Positive operators on three qubits: is (A + B)² ≥ A²?

X, Y, Z are Pauli matrices, and a string is a product of them. Show that A and B are nonnegative, and decide whether (A + B)² ≥ A², as it would be for numbers.
  (a) A = 7 − 4X₁X₃ − 2X₂Z₃ − Y₁Y₃; B = 7 − 2X₂ − 3X₂X₃ + 4Y₁Y₃
  (b) A = 4 + X₁X₃ − X₂Z₃ − 2Y₁Y₃; B = 8 − 3X₂ − 4X₂X₃ + 3Y₁Y₃
  (c) A = 4 − X₁X₃ − 2X₂Z₃ − 2Y₁Y₃; B = 6 + X₂ − 2X₂X₃ − 4Y₁Y₃
  (d) A = 8 + 2X₁X₃ − 4X₂Z₃ − 2Y₁Y₃; B = 7 + X₂ + 4X₂X₃ + 4Y₁Y₃

Bounds are rounded outwards (lower ones down, upper ones up).

(a) A sum Σ aP of mutually anticommuting strings squares to Σ a², so it is at least −√(Σ a²). Splitting the terms into such groups,
  −4X₁X₃ − 2X₂Z₃ ≥ −√(16 + 4) = −2√5
  −Y₁Y₃ ≥ −1
and A ≥ 6 − 2√5 ≥ 1.52. Likewise
  −3X₂X₃ + 4Y₁Y₃ ≥ −√(9 + 16) = −5
  −2X₂ ≥ −2
and B ≥ 0. If A and B commuted, that would settle it. But AB − BA = 12iY₃ + 16iY₁X₂X₃ − 6iY₁X₂Z₃.

Anticommuting pairs drop out of the symmetric product: AB + BA = 90 + 16X₁X₂X₃ + 24X₁X₂ + 32Z₁Z₃ − 56X₁X₃ + 8Z₃ − 28X₂Z₃ + 4Y₁X₂Y₃ + 42Y₁Y₃ − 28X₂ − 42X₂X₃, and B² = 78 + 12X₃ − 16Y₁X₂Y₃ − 28X₂ − 42X₂X₃ + 56Y₁Y₃. The question is whether M = (A + B)² − A² = AB + BA + B² = 168 + 2H is nonnegative, where H = 8X₁X₂X₃ + 12X₁X₂ + 16Z₁Z₃ − 28X₁X₃ + 4Z₃ − 14X₂Z₃ − 6Y₁X₂Y₃ + 49Y₁Y₃ − 28X₂ − 42X₂X₃ + 6X₃.

Take these blocks side by side (unnormalized, with Z = 1 on ↑):
  |↑↓⟩ − 2|↓↑⟩ − |↓↓⟩ on sites 1 and 3, with ⟨X₁⟩ = −1/3, ⟨X₃⟩ = 2/3, ⟨Z₃⟩ = 1/3, ⟨X₁X₃⟩ = ⟨Y₁Y₃⟩ = ⟨Z₁Z₃⟩ = −2/3
  |↑⟩ + |↓⟩ on site 2, with ⟨X₂⟩ = 1
A term's mean is the product of its parts' means in the blocks. This gives ⟨H⟩ = 8·(−2/3) + 12·(−1/3) + 16·(−2/3) − 28·(−2/3) + 4·(1/3) − 14·(1/3) − 6·(−2/3) + 49·(−2/3) − 28 − 42·(2/3) + 6·(2/3) = −256/3 ≤ −85.3333. Then ⟨M⟩ = 168 + 2·(−256/3) = −8/3 ≤ −2.6666, so the inequality is false. M's least eigenvalue (uncertified) is about −2.967.

(b) Grouping the terms,
  −X₂Z₃ − 2Y₁Y₃ ≥ −√(1 + 4) = −√5
  X₁X₃ ≥ −1
and A ≥ 3 − √5 ≥ 0.76. Likewise
  −4X₂X₃ + 3Y₁Y₃ ≥ −√(16 + 9) = −5
  −3X₂ ≥ −3
and B ≥ 0. But AB − BA = 8iY₃ + 6iY₁X₂X₃ − 16iY₁X₂Z₃.

Now AB + BA = 52 − 6X₁X₂X₃ − 8X₁X₂ − 6Z₁Z₃ + 16X₁X₃ + 6Z₃ − 16X₂Z₃ + 12Y₁X₂Y₃ − 8Y₁Y₃ − 24X₂ − 32X₂X₃, and B² = 98 + 24X₃ − 18Y₁X₂Y₃ − 48X₂ − 64X₂X₃ + 48Y₁Y₃. The question is whether M = AB + BA + B² = 150 + 2H is nonnegative, where H = −3X₁X₂X₃ − 4X₁X₂ − 3Z₁Z₃ + 8X₁X₃ + 3Z₃ − 8X₂Z₃ − 3Y₁X₂Y₃ + 20Y₁Y₃ − 36X₂ − 48X₂X₃ + 12X₃.

Take the state:
  2|↑↑↑⟩ + 2|↑↑↓⟩ + 2|↑↓↑⟩ + 2|↑↓↓⟩ − |↓↑↑⟩ − |↓↓↑⟩ on sites 1, 2 and 3, with ⟨X₂⟩ = 1, ⟨X₃⟩ = ⟨X₂X₃⟩ = 8/9, ⟨Z₃⟩ = ⟨X₂Z₃⟩ = 1/9, ⟨X₁X₂⟩ = ⟨X₁X₃⟩ = ⟨Y₁Y₃⟩ = ⟨X₁X₂X₃⟩ = ⟨Y₁X₂Y₃⟩ = −4/9, ⟨Z₁Z₃⟩ = −1/9
This gives ⟨H⟩ = −3·(−4/9) − 4·(−4/9) − 3·(−1/9) + 8·(−4/9) + 3·(1/9) − 8·(1/9) − 3·(−4/9) + 20·(−4/9) − 36 − 48·(8/9) + 12·(8/9) = −686/9 ≤ −76.2222. Then ⟨M⟩ = 150 + 2·(−686/9) = −22/9 ≤ −2.4444, so the inequality is false. M's least eigenvalue is about −2.569.

(c) Grouping the terms,
  −2X₂Z₃ − 2Y₁Y₃ ≥ −√(4 + 4) = −2√2
  −X₁X₃ ≥ −1
and A ≥ 3 − 2√2 ≥ 0.17. Likewise
  −2X₂X₃ − 4Y₁Y₃ ≥ −√(4 + 16) = −2√5
  X₂ ≥ −1
and B ≥ 5 − 2√5 ≥ 0.52. But AB − BA = 8iY₃ − 16iY₁X₂X₃ − 8iY₁X₂Z₃.

Now AB + BA = 64 − 2X₁X₂X₃ + 4X₁X₂ − 8Z₁Z₃ − 12X₁X₃ − 4Z₃ − 24X₂Z₃ − 4Y₁X₂Y₃ − 56Y₁Y₃ + 8X₂ − 16X₂X₃, and B² = 57 − 4X₃ − 8Y₁X₂Y₃ + 12X₂ − 24X₂X₃ − 48Y₁Y₃. The question is whether M = AB + BA + B² = 121 + 2H is nonnegative, where H = −X₁X₂X₃ + 2X₁X₂ − 4Z₁Z₃ − 6X₁X₃ − 2Z₃ − 12X₂Z₃ − 6Y₁X₂Y₃ − 52Y₁Y₃ + 10X₂ − 20X₂X₃ − 2X₃.

Take these blocks side by side:
  |↑↑⟩ − 4|↑↓⟩ − 3|↓↑⟩ on sites 1 and 3, with ⟨X₁⟩ = ⟨Z₃⟩ = −3/13, ⟨X₃⟩ = −4/13, ⟨X₁X₃⟩ = ⟨Y₁Y₃⟩ = 12/13, ⟨Z₁Z₃⟩ = −12/13
  |↑⟩ − |↓⟩ on site 2, with ⟨X₂⟩ = −1
This gives ⟨H⟩ = −(12/13)·(−1) + 2·(−3/13)·(−1) − 4·(−12/13) − 6·(12/13) − 2·(−3/13) − 12·(−1)·(−3/13) − 6·(12/13)·(−1) − 52·(12/13) + 10·(−1) − 20·(−1)·(−4/13) − 2·(−4/13) = −790/13 ≤ −60.7692. Then ⟨M⟩ = 121 + 2·(−790/13) = −7/13 ≤ −0.5384, so the inequality is false. M's least eigenvalue is about −0.726.

(d) Grouping the terms,
  −4X₂Z₃ − 2Y₁Y₃ ≥ −√(16 + 4) = −2√5
  2X₁X₃ ≥ −2
and A ≥ 6 − 2√5 ≥ 1.52. Likewise
  4X₂X₃ + 4Y₁Y₃ ≥ −√(16 + 16) = −4√2
  X₂ ≥ −1
and B ≥ 6 − 4√2 ≥ 0.34. But AB − BA = −32iY₃ + 32iY₁X₂X₃ + 16iY₁X₂Z₃.

Now AB + BA = 96 + 4X₁X₂X₃ + 16X₁X₂ − 16Z₁Z₃ + 28X₁X₃ − 8Z₃ − 56X₂Z₃ − 4Y₁X₂Y₃ + 36Y₁Y₃ + 16X₂ + 64X₂X₃, and B² = 82 + 8X₃ + 8Y₁X₂Y₃ + 14X₂ + 56X₂X₃ + 56Y₁Y₃. The question is whether M = AB + BA + B² = 178 + 2H is nonnegative, where H = 2X₁X₂X₃ + 8X₁X₂ − 8Z₁Z₃ + 14X₁X₃ − 4Z₃ − 28X₂Z₃ + 2Y₁X₂Y₃ + 46Y₁Y₃ + 15X₂ + 60X₂X₃ + 4X₃.

Take these blocks side by side:
  |↑↑⟩ − 2|↑↓⟩ + 4|↓↑⟩ + 5|↓↓⟩ on sites 1 and 3, with ⟨X₁⟩ = ⟨Z₃⟩ = −6/23, ⟨X₃⟩ = 18/23, ⟨X₁X₃⟩ = −3/23, ⟨Y₁Y₃⟩ = −13/23, ⟨Z₁Z₃⟩ = 3/23
  |↑⟩ − |↓⟩ on site 2, with ⟨X₂⟩ = −1
This gives ⟨H⟩ = 2·(−3/23)·(−1) + 8·(−6/23)·(−1) − 8·(3/23) + 14·(−3/23) − 4·(−6/23) − 28·(−1)·(−6/23) + 2·(−13/23)·(−1) + 46·(−13/23) + 15·(−1) + 60·(−1)·(18/23) + 4·(18/23) = −2081/23 ≤ −90.4782. Then ⟨M⟩ = 178 + 2·(−2081/23) = −68/23 ≤ −2.9565, so the inequality is false. M's least eigenvalue is about −3.444.